A rank-one comparison for the transverse-field Ising model on a graph of six sites and seven bonds

Each site has a spin ½ with Pauli matrices X, Y, Z, and a string is a product of these. Enclose the lowest eigenvalue E₀ of
  (a) H = Z₁Z₂ + 2Z₁Z₃ + 2Z₂Z₃ + Z₃Z₄ + 2Z₄Z₅ + 2Z₄Z₆ + Z₅Z₆ − 3X₁ − 3X₂ − 2X₃ − 2X₄ − 3X₅ − 3X₆
  (b) H = 2Z₁Z₂ + 2Z₁Z₃ + 2Z₂Z₃ + 2Z₃Z₄ + 2Z₄Z₅ + 2Z₄Z₆ + Z₅Z₆ − 4X₁ − 4X₂ − 4X₃ − 4X₄ − 4X₅ − 4X₆
  (c) H = −Z₁Z₂ − Z₁Z₃ − Z₂Z₃ − Z₃Z₄ − Z₄Z₅ − Z₄Z₆ − Z₅Z₆ − 5X₁ − 5X₂ − 5X₃ − 5X₄ − 5X₅ − 5X₆

Bounds, including intermediate ones, are rounded outwards (lower ones down, upper ones up). Percentages come from the rounded numbers as printed.

(a) Write H = T + V, with T the field. Flipping all spins changes neither. In the Z basis and in binary order from all up, with the first spin kept up, V = 11, 5, 5, 3, 1, 3, 3, 9, 1, −5, −5, −7, −5, −3, −3, 3, 5, −1, −1, −3, −5, −3, −3, 3, 3, −3, −3, −5, −3, −1, −1, 5. Adding the two minima gives E₀ ≥ −16 − 7 = −23.

By Perron–Frobenius the ground state is even under that flip, and an even excitation of T's ground state φ reverses at least two X's. In the even sector, T's lowest level is −16 and its next is Δ = 2(2 + 2) = 8 higher, so there T ≥ −8 − 8|φ⟩⟨φ|. With D = V + 9.89, this gives H + 17.89 ≥ D − Δ|φ⟩⟨φ|. As D is positive, the right side is nonnegative just when ⟨φ|D⁻¹|φ⟩ ≤ 1/Δ, and φ weights all configurations equally. Counting equal values of V together, 32⟨φ|D⁻¹|φ⟩ is
  1/2.89 + 5/4.89 + 8/6.89 + 4/8.89 + 2/10.89 + 6/12.89 + 4/14.89 + 1/18.89 + 1/20.89 ≤ 3.9982 ≤ 32/8,
which proves E₀ ≥ −17.89.

For an upper bound, take these blocks side by side (unnormalized, with Z = 1 on ↑):
  2|↑↑↑⟩ + 4|↑↑↓⟩ + 3|↑↓↑⟩ + 3|↑↓↓⟩ + 3|↓↑↑⟩ + 3|↓↑↓⟩ + 4|↓↓↑⟩ + 2|↓↓↓⟩ on sites 1, 2 and 3, with ⟨X₁⟩ = ⟨X₂⟩ = 18/19, ⟨X₃⟩ = 17/19, ⟨Z₃⟩ = 0, ⟨Z₁Z₂⟩ = 1/19, ⟨Z₁Z₃⟩ = ⟨Z₂Z₃⟩ = −6/19
  2|↑↑↑⟩ + 3|↑↑↓⟩ + 3|↑↓↑⟩ + 4|↑↓↓⟩ + 4|↓↑↑⟩ + 3|↓↑↓⟩ + 3|↓↓↑⟩ + 2|↓↓↓⟩ on sites 4, 5 and 6, with ⟨X₄⟩ = 17/19, ⟨Z₄⟩ = 0, ⟨X₅⟩ = ⟨X₆⟩ = 18/19, ⟨Z₄Z₅⟩ = ⟨Z₄Z₆⟩ = −6/19, ⟨Z₅Z₆⟩ = 1/19
A term's mean is the product of its parts' means in the blocks. This gives ⟨H⟩ = 1/19 + 2·(−6/19) + 2·(−6/19) + 2·(−6/19) + 2·(−6/19) + 1/19 − 3·(18/19) − 3·(18/19) − 2·(17/19) − 2·(17/19) − 3·(18/19) − 3·(18/19) = −330/19 ≤ −17.3684.

Hence −17.89 ≤ E₀ ≤ −17.3684, a gap of 38% of the trial energy's depth below the lowest level of the field alone (at −16). Numerically (uncertified) E₀ ≈ −17.5330, so the lower bound has 68% of the slack.

(b) Now V = 13, 7, 7, 5, 1, 3, 3, 9, 1, −5, −5, −7, −3, −1, −1, 5, 5, −1, −1, −3, −7, −5, −5, 1, 1, −5, −5, −7, −3, −1, −1, 5. Adding the two minima gives E₀ ≥ −24 − 7 = −31.

In the even sector, T's lowest level is −24 and its next is Δ = 2(4 + 4) = 16 higher, so there T ≥ −8 − 16|φ⟩⟨φ|. With D = V + 17.35, this gives H + 25.35 ≥ D − Δ|φ⟩⟨φ|. Then 32⟨φ|D⁻¹|φ⟩ is
  3/10.35 + 6/12.35 + 3/14.35 + 6/16.35 + 4/18.35 + 2/20.35 + 4/22.35 + 2/24.35 + 1/26.35 + 1/30.35 ≤ 2.0000 ≤ 32/16,
which proves E₀ ≥ −25.35.

For an upper bound, take these blocks side by side:
  2|↑↑↑⟩ + 3|↑↑↓⟩ + 3|↑↓↑⟩ + 3|↑↓↓⟩ + 3|↓↑↑⟩ + 3|↓↑↓⟩ + 3|↓↓↑⟩ + 2|↓↓↓⟩ on sites 1, 2 and 3, with ⟨X₁⟩ = ⟨X₂⟩ = ⟨X₃⟩ = 30/31, ⟨Z₃⟩ = 0, ⟨Z₁Z₂⟩ = ⟨Z₁Z₃⟩ = ⟨Z₂Z₃⟩ = −5/31
  3|↑↑↑⟩ + 4|↑↑↓⟩ + 4|↑↓↑⟩ + 5|↑↓↓⟩ + 5|↓↑↑⟩ + 4|↓↑↓⟩ + 4|↓↓↑⟩ + 3|↓↓↓⟩ on sites 4, 5 and 6, with ⟨X₄⟩ = 31/33, ⟨Z₄⟩ = 0, ⟨X₅⟩ = ⟨X₆⟩ = 32/33, ⟨Z₄Z₅⟩ = ⟨Z₄Z₆⟩ = −8/33, ⟨Z₅Z₆⟩ = 1/33
This gives ⟨H⟩ = 2·(−5/31) + 2·(−5/31) + 2·(−5/31) + 2·(−8/33) + 2·(−8/33) + 1/33 − 4·(30/31) − 4·(30/31) − 4·(30/31) − 4·(31/33) − 4·(32/33) − 4·(32/33) = −8537/341 ≤ −25.0351.

Hence −25.35 ≤ E₀ ≤ −25.0351, a gap of 30% of the trial energy's depth below the lowest level of the field alone (at −24). Numerically E₀ ≈ −25.3260, so the upper bound has 92% of the slack.

(c) Now V = −7, −3, −3, −3, −1, −1, −1, −5, −1, 3, 3, 3, 1, 1, 1, −3, −3, 1, 1, 1, 3, 3, 3, −1, −1, 3, 3, 3, 1, 1, 1, −3. Adding the two minima gives E₀ ≥ −30 − 7 = −37.

In the even sector, T's lowest level is −30 and its next is Δ = 2(5 + 5) = 20 higher, so there T ≥ −10 − 20|φ⟩⟨φ|. With D = V + 20.39, this gives H + 30.39 ≥ D − Δ|φ⟩⟨φ|. Then 32⟨φ|D⁻¹|φ⟩ is
  1/13.39 + 1/15.39 + 6/17.39 + 6/19.39 + 9/21.39 + 9/23.39 ≤ 1.5997 ≤ 32/20,
which proves E₀ ≥ −30.39.

For an upper bound, take these blocks side by side:
  5|↑↑↑⟩ + 4|↑↑↓⟩ + 4|↑↓↑⟩ + 4|↑↓↓⟩ + 4|↓↑↑⟩ + 4|↓↑↓⟩ + 4|↓↓↑⟩ + 5|↓↓↓⟩ on sites 1, 2 and 3, with ⟨X₁⟩ = ⟨X₂⟩ = ⟨X₃⟩ = 72/73, ⟨Z₃⟩ = 0, ⟨Z₁Z₂⟩ = ⟨Z₁Z₃⟩ = ⟨Z₂Z₃⟩ = 9/73
  5|↑↑↑⟩ + 4|↑↑↓⟩ + 4|↑↓↑⟩ + 4|↑↓↓⟩ + 4|↓↑↑⟩ + 4|↓↑↓⟩ + 4|↓↓↑⟩ + 5|↓↓↓⟩ on sites 4, 5 and 6, with ⟨X₄⟩ = ⟨X₅⟩ = ⟨X₆⟩ = 72/73, ⟨Z₄⟩ = 0, ⟨Z₄Z₅⟩ = ⟨Z₄Z₆⟩ = ⟨Z₅Z₆⟩ = 9/73
This gives ⟨H⟩ = −9/73 − 9/73 − 9/73 − 9/73 − 9/73 − 9/73 − 5·(72/73) − 5·(72/73) − 5·(72/73) − 5·(72/73) − 5·(72/73) − 5·(72/73) = −2214/73 ≤ −30.3287.

Hence −30.39 ≤ E₀ ≤ −30.3287, a gap of 19% of the trial energy's depth below the lowest level of the field alone (at −30). Numerically E₀ ≈ −30.3814, so the upper bound has 86% of the slack.